Temple and Lehmann bounds for a sum of inverse powers in the g wave

In the continuum in three dimensions, H = −∇² + V(r) (ħ = 1, mass ½), with V(r) = −6/r + 6/r⁴. Bound the lowest level E with ℓ = 4, using N-term polynomials in r times r⁵ e^(−0.6r) or in r² times r⁵ e^(−0.03r²) as reduced radial functions. Errors are relative to the binding energy.

Bounds are rounded outwards (lower ones down, upper ones up), and Temple's parameter ρ is rounded down. Errors and the gap come from the printed numbers.

Temple's bound, E ≥ ⟨H⟩ − σ²/(ρ − ⟨H⟩) with σ² = ⟨H²⟩ − ⟨H⟩², follows from (H − E)(H − ρ) ≥ 0. It needs a ρ above ⟨H⟩ and no higher than the rest of this sector's spectrum. Interval arithmetic shows V ≥ −0.00057 − 5.99/r. That Coulomb potential, a constant plus −b/r with b = 5.99, adds −b²/(2n + 10)² to that constant for n nodes. It therefore has its second level at −0.00057 − (5.99/12)² ≈ −0.2497, so take ρ = −0.25. For reference, node counting gives −0.357621069 < E < −0.357621068. The tables give the N-term Ritz upper bound, that state's variance and Temple bound, and Lehmann's lower bound. Brackets give errors from the middle of the node count's interval.

For u = r⁵ e^(−0.6r), Hu/u = 6/r⁴ − 0.36. ⟨1/r⁴⟩ = 9/21875 ≈ 0.00041142857, so ⟨H⟩ ≈ −0.3575314286. The square is 36/r⁸ − 4.32/r⁴ + 0.1296, so ⟨H²⟩ ≈ 0.0000853138 − 0.0017773714 + 0.1296000000 ≈ 0.127907942 and σ² ≈ 0.000079220. Temple subtracts 0.000079220/0.10753 ≈ 0.0007367.
With u normalized and ru added, the matrices of 1, H and H² are S ≈ [[1, 9.16667], [9.16667, 91.6667]], H ≈ [[−0.357531, −3.2856], [−3.2856, −31.904]] and G ≈ [[0.127908, 1.17587], [1.17587, 11.2368]]. From the unrounded entries, Ritz's equation is λ² + 0.58146078λ + 0.080052917 ≈ 0. Lehmann's bound, the best Temple bound in the span, is the root below ρ of det(G − ρH − λ(H − ρS)), here λ² + 0.36149514λ + 0.0012789331 ≈ 0.
N | Ritz | its σ² | its Temple bound | Lehmann
1 | −0.357531 (0.025%) | 0.0000792 | −0.35827 (0.18%) | −0.35827 (0.18%)
2 | −0.357597 (0.0067%) | 0.0000506 | −0.35807 (0.13%) | −0.35793 (0.086%)
3 | −0.357609 (0.0034%) | 0.0000374 | −0.35796 (0.095%) | −0.35789 (0.075%)
4 | −0.3576151 (0.0017%) | 0.0000276 | −0.35788 (0.072%) | −0.35778 (0.044%)
6 | −0.3576191 (0.00055%) | 0.0000151 | −0.35776 (0.039%) | −0.357717 (0.027%)
8 | −0.35762036 (0.00020%) | 8.37×10⁻⁶ | −0.357699 (0.022%) | −0.357672 (0.014%)
At N = 8 (60 ms), the Ritz state's innermost 1% of probability carries 98% of σ², and its outermost 1% carries under 1%. The node count's ρ = −0.249 would take Lehmann's bound to −0.357669 (0.013%).

For u = r⁵ e^(−0.03r²), Hu/u = 6/r⁴ − 6/r + 0.66 − 0.0036r². ⟨1/r⁴⟩ = 1/4375 ≈ 0.000228571, ⟨1/r⟩ = 128√6/(1575√π) ≈ 0.112313 and ⟨r²⟩ = 275/3 ≈ 91.6667, so ⟨H⟩ ≈ −0.342507. The square is 36/r⁸ − 72/r⁵ + 7.92/r⁴ + 35.9568/r² − 7.92/r + 0.4356 + 0.0432r − 0.004752r² + 0.00001296r⁴, so ⟨H²⟩ ≈ 0.000008 − 0.002426 + 0.001810 + 0.479424 − 0.889519 + 0.435600 + 0.404327 − 0.435600 + 0.128700 ≈ 0.122324 and σ² ≈ 0.005013. Temple subtracts 0.005013/0.09251 ≈ 0.05419.
Adding r²u gives S ≈ [[1, 91.6667], [91.6667, 9930.56]], H ≈ [[−0.342507, −31.3265], [−31.3265, −3157.57]] and G ≈ [[0.122324, 11.0917], [11.0917, 1081.17]]. From the unrounded entries, Ritz's equation is λ² + 0.533884λ + 0.0655448 ≈ 0. Lehmann's is λ² + 0.370799λ − 0.00957536 ≈ 0.
N | Ritz | its σ² | its Temple bound | Lehmann
1 | −0.342 (4.4%) | 0.00501 | −0.397 (11%) | −0.397 (11%)
2 | −0.342 (4.4%) | 0.005062 | −0.398 (11%) | −0.396 (11%)
3 | −0.3538 (1.1%) | 0.00245 | −0.378 (5.7%) | −0.370 (3.5%)
4 | −0.3542 (0.96%) | 0.00235 | −0.377 (5.4%) | −0.370 (3.5%)
6 | −0.3565 (0.31%) | 0.00123 | −0.369 (3.2%) | −0.3630 (1.5%)
8 | −0.35720 (0.12%) | 0.000672 | −0.3635 (1.6%) | −0.3604 (0.78%)
At N = 8 (60 ms), the Ritz state's innermost 1% of probability carries 59% of σ², and its outermost 1% carries 5%.

With ρ = −0.25, the tables give at best −0.357672 ≤ E ≤ −0.35762036, a gap of 0.014%.